Certified bond orders and spin correlations of cyclooctatetraene in the Hubbard model

The molecule is C₈H₈, with the SMILES C1=CC=CC=CC=C1. Its eight carbons, numbered in that order, have one π orbital each, and the eight bonds are 1–2–…–8 and 1–8. The Hamiltonian is H = −t Σ hᵢⱼ + U Σ nᵢ↑nᵢ↓, where hᵢⱼ = Σσ (c†ᵢσ cⱼσ + h.c.) hops along a bond. Here t = 1 and U = 1, so energies are in units of t.

Consider the lowest state of this finite lattice model with eight π electrons and total spin S = Sᶻ = 0, or the equal mixture if there are several. We bound its expectation values of four local operators X, such as h₁₂, n₁↑n₁↓ and S₁·S₂. A bond's order is ⟨hᵢⱼ⟩/2.

Bounds are rounded outwards (lower ones down, upper ones up). Ratios and percentages come from the printed numbers.

The Hückel levels are ±2, ±1.414 (twice) and 0 (twice), so eight free electrons leave an open shell, with two in the two orbitals at 0. A Lanczos vector of spin 0 over 4900 determinants shows that the lowest singlet has ⟨H⟩ ≤ −7.9522, against −7.8210 for the best determinant found, a correlation energy of 0.1312. So that singlet's ⟨X⟩ lies between the least and greatest values over all moments that obey its ceiling on ⟨H⟩, make ⟨A†B⟩ a positive semidefinite matrix, and have ⟨A†Z⟩ = 0 for Z = Σnᵢ − 8 and the total Sᶻ and S⁺. They are also invariant under spin rotations, particle–hole conjugation and the 16 permutations of the atoms that preserve H. A and B run over 1, cᵢσ, nᵢ, nᵢ↑nᵢ↓, cᵢ↑cᵢ↓ and the spins Sᵢ and the families below, together with adjoints, spin-rotated images and i ↔ j.

level | added | moments | ⟨H⟩ ≥ | room under the ceiling | room/correlation energy | seconds for all X
1 | nᵢ↓cᵢ↑ on the 8 atoms | 23 | −8.2757 | 0.3235 | 247% | 0.5
2 | Sᶻᵢcⱼ↑ + S⁻ᵢcⱼ↓ on the 8 bonds; Sᶻᵢcₖ↑ + S⁻ᵢcₖ↓ on the 8 pairs i, k two bonds apart | 52 | −8.0527 | 0.1005 | 77% | 0.7
3 | nᵢcⱼ↑ on the 8 bonds; c†c and cc on all 28 pairs (the D, Q and G conditions); c†ⱼ↓cᵢ↑cᵢ↓ on the 8 bonds; the spin-½ parts of c†cc, one factor per atom, on the 8 connected triples | 228 | −7.9609 | 0.0087 | 6.6% | 3.5
4 | stationarity conditions, ⟨[H, A†B]⟩ = 0, true of any eigenstate, for A and B of the form cᵢ↑ or nᵢ↓cᵢ↑ | 228 | −7.9608 | 0.0086 | 6.6% | 3.1

Each end of each interval on ⟨X⟩ has its own verified certificate.

X | level 1 | level 2 | level 3 | level 4 | symmetry-averaged trial state
h₁₂ | [1.105, 1.208] | [1.147, 1.207] | [1.1748, 1.1939] | [1.1808, 1.1900] | 1.1864
n₁↑n₁↓ | [0.111, 0.214] | [0.153, 0.213] | [0.1808, 0.1999] | [0.1867, 0.1960] | 0.1923
S₁·S₂ | [−0.59, 0.42] | [−0.291, −0.148] | [−0.2419, −0.2175] | [−0.2358, −0.2206] | −0.2268
S₁·S₃ | [−0.59, 0.59] | [0.016, 0.102] | [0.0361, 0.0579] | [0.0367, 0.0563] | 0.0466

Level 2 proves that the spins on atoms 1 and 3 are ferromagnetically correlated. Stationarity narrows the intervals by 10% for S₁·S₃ up to 52% for h₁₂.

A worse trial state raises the ceiling. At level 3 the interval for h₁₂ then grows like this:

ceiling raised by | room | interval | width/√room
0 | 0.0087 | [1.1748, 1.1939] | 0.20
0.009 | 0.0177 | [1.1696, 1.1969] | 0.21
0.03 | 0.0387 | [1.1605, 1.2009] | 0.21
0.1 | 0.1087 | [1.1384, 1.2061] | 0.21

From the first row to the third, the width goes as the room to the power 0.50, near the ½ expected if the least energy at fixed ⟨X⟩ is quadratic in ⟨X⟩.